40 bosons on Haldane's sphere at 2l = 6 with Coulomb repulsion

N = 40 bosons share the 7 orbitals of one Landau level on a sphere, a finite shell with l = 3. That is the value 2l = (1/5) N − 2 of the Read–Rezayi ν = 5 state. With n_m the number of pairs of angular momentum 2l − m (m even), and Haldane's pseudopotentials V_m as coefficients,
H = 1.0196 n₀ + 0.4149 n₂ + 0.3336 n₄ + 0.3109 n₆.
These are the rounded values for 1/r (in units of e²/εℓ) in the n = 0 Landau level, with r the chord in magnetic lengths ℓ and radius √3. There is no neutralizing background. Bound the ground-state energy E.

Bounds are rounded outwards (lower ones down, upper ones up), and the certificate's constant down. Gaps come from the printed numbers.

The 4 numbers n_m ≥ 0 sum to 780. Spread evenly over the pair states they give 528.39, the mean energy of all 9,366,819 states. The occupations 0 20 0 0 0 20 0 of the L_z orbitals give E ≤ 455.93. An unrestricted condensate (20 ms) gives E ≤ 459.05. The best vector in 118,765 occupation states (7 s) gives E ≤ 447.81. Gaps to the best upper bound are given as shares of the 80.58 gained below that mean.

Minimizing ⟨H⟩ over mean n_m, under conditions that every state obeys, bounds E from below. The rank-k density multipole has the square G_k = 40 + 2 Σ R_k(m) n_m ≥ 0, where the 6j symbol in R_k(m) = 7(−1)^m{3 3 6−m; 3 3 k} makes it a polynomial in x = (6 − m)(7 − m)/24 − 1: R₁ = x, R₂ = (24 x² + x − 8)/15.
With G₁ alone, the minimum 396.18 has n₀ = 120 and n₂ = 660, where R₁ ≈ 0.750, −0.167 and G₁ = 0. Dually, with rounded multipliers, every V_m ≥ 0.5248 + 0.6597 R₁, and Σ R_k n_m ≥ −20, so E ≥ 780·0.5248 − 20·0.6597 ≥ 396.15.
With G₁ and G₂ alone, the minimum 445.85 has n₀ ≈ 221.30, n₂ ≈ 447.27 and n₆ = 780/7, where R₂ ≈ 0.417, −0.500, 1.000 and G₁ = G₂ = 0. Dually, again with rounded multipliers, every V_m ≥ 0.5885 + 0.4686 R₁ + 0.1910 R₂, so E ≥ 780·0.5885 − 20·0.6596 ≥ 445.83.
Each row gives the bound, and the multipole that its minimum violates most, both from unrounded n_m.
conditions | E ≥ | gap | worst multipole | time
G_k, k ≤ 1 | 396.18 | 64% | G₂ = −520 | <1 ms
G_k, k ≤ 2 | 445.85 | 2.4% | all ≥ 0 | <1 ms
Onsager's choice, subtracting the potential's own multipole expansion, gives 434.28 (gap 17%).

A rounded certificate for the full linear program subtracts
0.2343 G₁ + 0.0955 G₂
from H, leaving the constant −13.19200 and pair energies ≥ 0.58850. So E ≥ 780·0.58850 − 13.19200 ≥ 445.83. The best trial state's excess of 1.98 over that sits, by unrounded values, in G₂ (67%) and n₄ (32%), with the other 1% in smaller terms. The unrounded certificate, which isn't printed, proves the stronger 445.85.

In all, 445.85 ≤ E ≤ 447.81, with the lower bound from the unrounded certificate.

The mean n_m at each optimum, and the structure factor from all the unrounded n_m (uncertified):
m | x | spread evenly | linear program | best trial
0 | 0.75 | 362.14 | 221.30 | 225.59
2 | −0.17 | 250.71 | 447.27 | 433.05
4 | −0.75 | 139.29 | 0 | 17.39
6 | −1.00 | 27.86 | 111.43 | 103.98
G_k/40 for k = 1, …, 6, linear program: 0, 0, 1.00, 18.03, 1.27, 7.59.
Best trial: 0.00, 0.35, 1.43, 16.88, 1.83, 7.55.

Adding ⟨H⟩ ≤ 447.81 and extremizing each quantity proves that every ground state has 221.29 ≤ ⟨n₀⟩ ≤ 226.24, 420.63 ≤ ⟨n₂⟩ ≤ 447.28, 576.19 ≤ ⟨G₄⟩ ≤ 722.15 and G₁ ≤ 8.36. As L(L + 1) = 12 G₁, its angular momentum is L ≤ 9, out of a possible 120.